From D towards DQG, one inequality at a time: chlorine dioxide (ClO₂) with O1–Cl–O2 at 165°, (5e, 5o)

The model geometry is C2v, with these bond lengths in Å: each Cl–O 1.50. Angle: O1–Cl–O2 118°. From there the angle O1–Cl–O2 is set to 165°. H is the Coulomb Hamiltonian of 5 electrons in the 5 natural orbitals of a ²B₁ CASSCF/cc-pVDZ solution, with 14 inner orbitals (7 a₁, 1 a₂, 2 b₁, 4 b₂) kept full. This finite model is defined by its integrals in double precision, and its lower bounds say nothing about the continuum.

Orbitals (C2v labels; main atomic weights; outer means beyond the valence shells):
1 (a₁): in-plane π(Cl–O); Cl 3p 49%, O 2p 32%
2 (b₂): nonbonding; O 2p 90%
3 (b₁): π*(Cl–O); O 2p 55%, Cl 3p 45%
4 (a₁): in-plane π*(Cl–O); O 2p 65%, Cl 3p 24%
5 (b₂): outer

The determinant Φ with occupations |22100⟩ and unpaired spins up lies at −608.8288 hartree. E is H's lowest doublet eigenvalue, in millihartree (mEh) from there, and −E will be called the correlation energy. Starting from the D lower bound, how much does each short violated inequality of type Q or G buy?

Energy bounds are rounded outwards (lower ones down, upper ones up). The gaps and percentages that follow come from the printed numbers.

⟨H⟩ is linear in the one- and two-electron density matrices (the moments), so its minimum under conditions that every state obeys is a lower bound, here certified in interval arithmetic. The minimizing moments are called the optimum. With annihilators a, occupations n = a†a and their total N, ⟨B†B⟩ ≥ 0 for any linear combination B of monomials aa (D), a†a† (Q) or a†a (G). With S_z = S = 1/2, the sum rules are ⟨X(N↑ − 3)⟩ = ⟨X(N↓ − 2)⟩ = ⟨XS₊⟩ = 0 for X = 1 or a†a.

Full CI (19 ²B₁ functions) gives a state Ψ with the leading weights |22100⟩ 0.904, |20120⟩ 0.078, |11111⟩ 0.012, |02120⟩ 0.0046, |02102⟩ 0.00063, |12110⟩ 0.00036 and occupations 1.977, 1.831, 1.000, 0.178, 0.014. Ψ proves E ≤ −79.919 and is numerically exact, so a lower bound's gap to that is its own slack. D gives E ≥ −1568.7, a gap of 1863% of the correlation energy, and DQG gives E ≥ −80.931 (1.3%, in 0.09 s). Each step below finds a few monomials that expose a violation in the last optimum, imposes the condition on all their combinations (a small block of its matrix), and minimizes again. Progress is given as a share of the way from D to DQG. Moments are uncertified, and those of the D optimum include the occupations 1.950, 2.485, 0.000, 0.553, 0.012.

Step 1. The optimum violates G on orbitals 1 [in-plane π(Cl–O)] and 2 [nonbonding]. For B = a†₂↑a₁↑, B†B = n₁↑(1−n₂↑) = n₁↑ − n₁↑n₂↑ has the mean 0.084 in Ψ, but −1.171 in that optimum. Then E ≥ −1254.4, up by 314.3, and 21% of the way.

Step 2. The optimum violates G on orbitals 1 [in-plane π(Cl–O)], 2 [nonbonding] and 4 [in-plane π*(Cl–O)]. Take B₁ = a†₂↓a₁↓ and B₂ = a†₄↑a₂↑.
rounded mean of | Ψ | after step 1
B₁†B₁ = n₁↓(1−n₂↓) = n₁↓ − n₁↓n₂↓ | 0.083 | 0.040
B₂†B₂ = n₂↑(1−n₄↑) = n₂↑ − n₂↑n₄↑ | 0.907 | −0.217
B₁†B₂ = a†₁↓a₂↓a†₄↑a₂↑ = −a†₁↓a†₄↑a₂↓a₂↑ | −0.002 | 1.165
The last column's −0.217 for B₂ is already impossible, and the cross term makes it worse. For B = B₁ − B₂, ⟨B†B⟩ = 0.040 − 0.217 − 2×1.165 = −2.507, against 0.994 in Ψ. Then E ≥ −1129.8, up by 124.6, and 30% of the way.

Step 3. The optimum violates G on orbitals 1 [in-plane π(Cl–O)] and 2 [nonbonding]. Take B₁ = a†₁↓a₂↓ and B₂ = a†₂↑a₁↑.
rounded mean of | Ψ | after step 2
B₁†B₁ = (1−n₁↓)n₂↓ = n₂↓ − n₁↓n₂↓ | 0.011 | 0.196
B₂†B₂ = n₁↑(1−n₂↑) = n₁↑ − n₁↑n₂↑ | 0.084 | 0.000
B₁†B₂ = a†₂↓a₁↓a†₂↑a₁↑ = a†₂↑a†₂↓a₁↓a₁↑ | 0.019 | −0.989
In the last column B₂ has a mean square of about zero, which by Cauchy–Schwarz leaves no room for such a cross term. For B = B₁ + B₂, ⟨B†B⟩ = 0.196 + 0.000 − 2×0.989 = −1.782, against 0.133 in Ψ. Then E ≥ −1011.9, up by 117.9, and 37% of the way.

Step 4. The optimum violates G on orbital 2 [nonbonding]. For B = a†₂↑a₂↓, B†B = (1−n₂↑)n₂↓ = n₂↓ − n₂↑n₂↓ has the mean 0.006 in Ψ, but −0.511 in that optimum. Then E ≥ −965.6, up by 46.3, and 41% of the way.

Step 5. The optimum violates Q on orbitals 1 [in-plane π(Cl–O)], 2 [nonbonding] and 4 [in-plane π*(Cl–O)]. Take B₁ = a†₁↑a†₂↓ and B₂ = a†₂↓a†₄↑.
rounded mean of | Ψ | after step 4
B₁†B₁ = (1−n₁↑)(1−n₂↓) = 1 − n₁↑ − n₂↓ + n₁↑n₂↓ | 0.005 | −0.033
B₂†B₂ = (1−n₂↓)(1−n₄↑) = 1 − n₂↓ − n₄↑ + n₂↓n₄↑ | 0.002 | −0.132
B₁†B₂ = (1 − n₂↓)a†₄↑a₁↑ | 0.000 | −0.664
The last column's −0.132 for B₂ is already impossible, and the cross term makes it worse. For B = B₁ + B₂, ⟨B†B⟩ = −0.033 − 0.132 − 2×0.664 = −1.493, against 0.007 in Ψ. Then E ≥ −863.2, up by 102.4, and 47% of the way.

Step 6. The optimum violates Q on orbitals 1 [in-plane π(Cl–O)], 2 [nonbonding] and 4 [in-plane π*(Cl–O)]. Take B₁ = a†₁↑a†₂↓ and B₂ = a†₂↑a†₄↓.
rounded mean of | Ψ | after step 5
B₁†B₁ = (1−n₁↑)(1−n₂↓) = 1 − n₁↑ − n₂↓ + n₁↑n₂↓ | 0.005 | 0.053
B₂†B₂ = (1−n₂↑)(1−n₄↓) = 1 − n₂↑ − n₄↓ + n₂↑n₄↓ | 0.002 | 0.029
B₁†B₂ = a₂↓a₁↑a†₂↑a†₄↓ = a†₂↑a†₄↓a₂↓a₁↑ | 0.000 | 0.517
In the last column the cross term's size exceeds the Cauchy–Schwarz limit √(0.053×0.029) = 0.039. For B = B₁ − B₂, ⟨B†B⟩ = 0.053 + 0.029 − 2×0.517 = −0.952, against 0.007 in Ψ. Then E ≥ −771.3, up by 91.9, and 54% of the way.

Step 7. The optimum violates G on orbitals 1 [in-plane π(Cl–O)] and 2 [nonbonding]. For B = a†₁↑a₂↑, B†B = (1−n₁↑)n₂↑ = n₂↑ − n₁↑n₂↑ has the mean 0.010 in Ψ, but −0.455 in that optimum. Then E ≥ −734.9, up by 36.4, and 56% of the way.

Step 8. The optimum violates G on orbitals 1 [in-plane π(Cl–O)], 2 [nonbonding] and 4 [in-plane π*(Cl–O)]. Take B₁ = a†₄↑a₂↑ and B₂ = a†₁↑a₂↑.
rounded mean of | Ψ | after step 7
B₁†B₁ = n₂↑(1−n₄↑) = n₂↑ − n₂↑n₄↑ | 0.907 | 0.150
B₂†B₂ = (1−n₁↑)n₂↑ = n₂↑ − n₁↑n₂↑ | 0.010 | 0.000
B₁†B₂ = −n₂↑a†₁↑a₄↑ | −0.008 | 0.880
In the last column B₂ has a mean square of about zero, which by Cauchy–Schwarz leaves no room for such a cross term. For B = B₁ − B₂, ⟨B†B⟩ = 0.150 + 0.000 − 2×0.880 = −1.610, against 0.933 in Ψ. Then E ≥ −708.5, up by 26.4, and 58% of the way.

Step 9. The optimum violates G on orbitals 1 [in-plane π(Cl–O)] and 4 [in-plane π*(Cl–O)]. Take B₁ = a†₁↓a₄↓ and B₂ = a†₄↑a₁↑.
rounded mean of | Ψ | after step 8
B₁†B₁ = (1−n₁↓)n₄↓ = n₄↓ − n₁↓n₄↓ | 0.010 | 0.019
B₂†B₂ = n₁↑(1−n₄↑) = n₁↑ − n₁↑n₄↑ | 0.909 | 0.015
B₁†B₂ = a†₄↓a₁↓a†₄↑a₁↑ = a†₄↑a†₄↓a₁↓a₁↑ | −0.065 | −0.540
In the last column the cross term's size exceeds the Cauchy–Schwarz limit √(0.019×0.015) = 0.017. For B = B₁ + B₂, ⟨B†B⟩ = 0.019 + 0.015 − 2×0.540 = −1.046, against 0.789 in Ψ. Then E ≥ −686.8, up by 21.7, and 59% of the way.

Step 10. The optimum violates Q on orbitals 1 [in-plane π(Cl–O)], 2 [nonbonding] and 4 [in-plane π*(Cl–O)]. Take B₁ = a†₂↓a†₄↑ and B₂ = a†₁↓a†₂↑.
rounded mean of | Ψ | after step 9
B₁†B₁ = (1−n₂↓)(1−n₄↑) = 1 − n₂↓ − n₄↑ + n₂↓n₄↑ | 0.002 | 0.089
B₂†B₂ = (1−n₁↓)(1−n₂↑) = 1 − n₁↓ − n₂↑ + n₁↓n₂↑ | 0.005 | −0.103
B₁†B₂ = a₄↑a₂↓a†₁↓a†₂↑ = a†₁↓a†₂↑a₄↑a₂↓ | 0.000 | 0.433
The last column's −0.103 for B₂ is already impossible, and the cross term makes it worse. For B = B₁ − B₂, ⟨B†B⟩ = 0.089 − 0.103 − 2×0.433 = −0.880, against 0.007 in Ψ. Then E ≥ −610.0, up by 76.8, and 64% of the way.

Some later steps, taken in the same way:
step | type | the block's lowest eigenvalue | E ≥ | of the way | gap over −E
15 | G | −0.31 | −514.8 | 71% | 544%
20 | G | −0.31 | −367.4 | 81% | 360%
30 | Q | −0.13 | −235.8 | 90% | 195%
40 | G | −0.068 | −158.5 | 95% | 98%

At step 10, withdrawing the block of step 1, 2, 3, 4, 5, 6, 7, 8, 9 or 10 would cost under 0.1, 38.4, 70.8, under 0.1, 18.4, 115.6, under 0.1, 7.8, 2.6 or 76.8 mEh. After step 40, the whole matrices still have an eigenvalue of −0.10 in Q and −0.21 in G.